Ground-state phase diagram of the Ising model on the square-octagon lattice

The infinite square-octagon lattice consists of the integer points (x, y) with exactly one coordinate divisible by 3, with metric R² = x² + y². Each site has a spin σ = ±1, and H = Σ J σᵢσⱼ, counting each pair once, with couplings labelled by symmetry class.

class | R² | example | pairs per site
1 | 1 | (1,0) to (2,0) | 1/2
2 | 2 | (1,0) to (0,1) | 1
5 | 8 | (2,0) to (0,2) | 1
6′ | 9 | (0,1) to (3,1) | 1

Bound the ground-state energy per site, E₀, for all real J₁, J₂, J₅ and J₆′.

With spatial averages C = ⟨σᵢσⱼ⟩, the energy per site is E = (1/2)J₁C₁ + J₂C₂ + J₅C₅ + J₆′C₆′. An inequality that holds in every state of a small cluster can be averaged over all the cluster's symmetry images. That makes it a linear constraint on these moments in any configuration, periodic or not. Below, a, b, c, … are the values on a cluster's sites, in order, and brackets give the classes of their pairs.

On the 4-site cluster a (2,0), b (1,0), c (0,1), d (0,2) [ab, cd in class 1; bc in 2; da in 5], one of a = b, b = c, c = d, d ≠ a must fail. Their failure rates obey 2(1 − C₁)/2 + (1 − C₂)/2 + (1 + C₅)/2 ≥ 1, or L₁ = 2 − 2C₁ − C₂ + C₅ ≥ 0.
On the 4-site cluster a (1,0), b (2,0), c (0,2), d (0,1) [ab, cd in 1; da in 2; bc in 5], one of a = b, b = c, c = d, d ≠ a must fail. Their failure rates obey 2(1 − C₁)/2 + (1 − C₅)/2 + (1 + C₂)/2 ≥ 1, or L₂ = 2 − 2C₁ + C₂ − C₅ ≥ 0.
On a (1,0), b (2,0), c (3,1), d (0,1) [ab in 1; bc, da in 2; cd in 6′], one of a = b, b = c, c ≠ d, d = a must fail. Their failure rates obey (1 − C₁)/2 + 2(1 − C₂)/2 + (1 + C₆′)/2 ≥ 1, or L₃ = 2 − C₁ − 2C₂ + C₆′ ≥ 0.
On a (1,0), b (2,0), c (0,2), d (3,2) [ab in 1; bc, da in 5; cd in 6′], one of a = b, b = c, c ≠ d, d = a must fail. Their failure rates obey (1 − C₁)/2 + 2(1 − C₅)/2 + (1 + C₆′)/2 ≥ 1, or L₄ = 2 − C₁ − 2C₅ + C₆′ ≥ 0.
On the sites of L₄, one of a = b, b ≠ c, c ≠ d, d ≠ a must fail. Their failure rates obey (1 − C₁)/2 + 2(1 + C₅)/2 + (1 + C₆′)/2 ≥ 1, or L₅ = 2 − C₁ + 2C₅ + C₆′ ≥ 0.
On the sites of L₃, one of a = b, b ≠ c, c ≠ d, d ≠ a must fail. Their failure rates obey (1 − C₁)/2 + 2(1 + C₂)/2 + (1 + C₆′)/2 ≥ 1, or L₆ = 2 − C₁ + 2C₂ + C₆′ ≥ 0.
On a (1,0), b (0,1), c (3,1), d (1,3) [ab in 2; cd in 5; bc, da in 6′], one of a = b, b = c, c ≠ d, d = a must fail. Their failure rates obey (1 − C₂)/2 + 2(1 − C₆′)/2 + (1 + C₅)/2 ≥ 1, or L₇ = 2 − C₂ + C₅ − 2C₆′ ≥ 0.
On the sites of L₇, one of a = b, b ≠ c, c ≠ d, d ≠ a must fail. Their failure rates obey (1 − C₂)/2 + 2(1 + C₆′)/2 + (1 + C₅)/2 ≥ 1, or L₈ = 2 − C₂ + C₅ + 2C₆′ ≥ 0.
On a (1,3), b (3,1), c (0,1), d (1,0) [cd in 2; ab in 5; bc, da in 6′], one of a = b, b = c, c ≠ d, d = a must fail. Their failure rates obey (1 − C₅)/2 + 2(1 − C₆′)/2 + (1 + C₂)/2 ≥ 1, or L₉ = 2 + C₂ − C₅ − 2C₆′ ≥ 0.
On the sites of L₉, one of a = b, b ≠ c, c ≠ d, d ≠ a must fail. Their failure rates obey (1 − C₅)/2 + 2(1 + C₆′)/2 + (1 + C₂)/2 ≥ 1, or L₁₀ = 2 + C₂ − C₅ + 2C₆′ ≥ 0.
On a (1,0), b (0,1), c (3,1), d (2,0) [da in 1; ab, cd in 2; bc in 6′], one of a = b, b = c, c = d, d ≠ a must fail. Their failure rates obey 2(1 − C₂)/2 + (1 − C₆′)/2 + (1 + C₁)/2 ≥ 1, or L₁₁ = 2 + C₁ − 2C₂ − C₆′ ≥ 0.
On a (1,0), b (3,2), c (0,2), d (2,0) [da in 1; ab, cd in 5; bc in 6′], one of a = b, b = c, c = d, d ≠ a must fail. Their failure rates obey 2(1 − C₅)/2 + (1 − C₆′)/2 + (1 + C₁)/2 ≥ 1, or L₁₂ = 2 + C₁ − 2C₅ − C₆′ ≥ 0.
On a (3,2), b (0,2), c (2,0), d (1,0) [cd in 1; bc, da in 5; ab in 6′], one of a = b, b ≠ c, c ≠ d, d ≠ a must fail. Their failure rates obey (1 − C₆′)/2 + 2(1 + C₅)/2 + (1 + C₁)/2 ≥ 1, or L₁₃ = 2 + C₁ + 2C₅ − C₆′ ≥ 0.
On a (3,1), b (0,1), c (1,0), d (2,0) [cd in 1; bc, da in 2; ab in 6′], one of a = b, b ≠ c, c ≠ d, d ≠ a must fail. Their failure rates obey (1 − C₆′)/2 + 2(1 + C₂)/2 + (1 + C₁)/2 ≥ 1, or L₁₄ = 2 + C₁ + 2C₂ − C₆′ ≥ 0.
On a (1,0), b (0,1), c (0,2), d (2,0) [bc, da in 1; ab in 2; cd in 5], one of a = b, b ≠ c, c ≠ d, d ≠ a must fail. Their failure rates obey (1 − C₂)/2 + 2(1 + C₁)/2 + (1 + C₅)/2 ≥ 1, or L₁₅ = 2 + 2C₁ − C₂ + C₅ ≥ 0.
On a (2,0), b (0,2), c (0,1), d (1,0) [bc, da in 1; cd in 2; ab in 5], one of a = b, b ≠ c, c ≠ d, d ≠ a must fail. Their failure rates obey (1 − C₅)/2 + 2(1 + C₁)/2 + (1 + C₂)/2 ≥ 1, or L₁₆ = 2 + 2C₁ + C₂ − C₅ ≥ 0.

These enclose a polytope with 8 vertices. As E is linear, its least value at a vertex bounds E₀ from below.

vertex | k with Lₖ = 0 | C₁ | C₂ | C₅ | C₆′ | E
I | 1, 2, 3, 4, 7, 9, 11, 12 | 1 | 1 | 1 | 1 | (J₁ + 2J₂ + 2J₅ + 2J₆′)/2
II | 1, 2, 5, 6, 7, 9, 13, 14 | 1 | −1 | −1 | 1 | (J₁ − 2J₂ − 2J₅ + 2J₆′)/2
III | 7, 9, 11, 12, 13, 14, 15, 16 | −1 | 0 | 0 | 1 | (2J₆′ − J₁)/2
IV | 1, 2, 3, 4, 5, 6, 8, 10 | 1 | 0 | 0 | −1 | (J₁ − 2J₆′)/2
V | 1, 3, 5, 7, 8, 11, 13, 15 | 0 | 1 | −1 | 0 | J₂ − J₅
VI | 2, 4, 6, 9, 10, 12, 14, 16 | 0 | −1 | 1 | 0 | J₅ − J₂
VII | 3, 4, 8, 10, 11, 12, 15, 16 | −1 | 1 | 1 | −1 | (2J₂ + 2J₅ − J₁ − 2J₆′)/2
VIII | 5, 6, 8, 10, 13, 14, 15, 16 | −1 | −1 | −1 | −1 | (−J₁ − 2J₂ − 2J₅ − 2J₆′)/2

Periodic structures realize these:
I: σ = +1 everywhere.
II: σ = −1 only where x ≡ 0 mod 3 (4-site cell).
III: σ = −1 only where x − y ≡ 2 mod 3 (4-site cell).
IV: σ = −1 only where x − y ≡ 1, 2 mod 6 (8-site cell).
V: σ = −1 only where y ≡ 0, 1, 5 mod 6 (8-site cell).
VI: σ = −1 only where y ≡ 0 mod 2 (8-site cell).
VII: σ = −1 only where x + y ≡ 0 mod 2 (8-site cell).
VIII: σ = −1 only where 3x + y ≡ 0, 1, 5 mod 6 (8-site cell).

As all 8 are realized, the bound is always exact. A realized vertex is a ground state wherever no adjacent vertex (in brackets) is lower, for example:
VI: J₁ + 4J₂ + 2J₆′ ≥ 0 (I), J₁ + 2J₆′ ≥ 4J₅ (II), 2J₂ + 2J₆′ ≥ J₁ + 2J₅ (III), J₁ + 2J₂ ≥ 2J₅ + 2J₆′ (IV), 4J₂ ≥ J₁ + 2J₆′ (VII), J₁ + 4J₅ + 2J₆′ ≤ 0 (VIII).
VII: J₁ + 2J₆′ ≥ 0 (I), 2J₆′ ≥ J₂ + J₅ (III), J₁ ≥ J₂ + J₅ (IV), J₁ + 2J₆′ ≥ 4J₅ (V), J₁ + 2J₆′ ≥ 4J₂ (VI), J₂ + J₅ ≤ 0 (VIII).
VIII: J₁ + 2J₆′ ≥ 0 (II), J₂ + J₅ + 2J₆′ ≥ 0 (III), J₁ + J₂ + J₅ ≥ 0 (IV), J₁ + 4J₂ + 2J₆′ ≥ 0 (V), J₁ + 4J₅ + 2J₆′ ≥ 0 (VI), J₂ + J₅ ≥ 0 (VII).

The last table starts from the box in which each moment has its own range, and admits the Lₖ by cluster size. It counts the region's vertices and those that a structure realizes. The searches whose results were kept took 0.03 s, with candidate clusters and inequalities already listed.

inequalities | vertices | realized | relative volume
none | 16 | 4 | 3.00
up to 4 sites | 8 | 8 | 1.00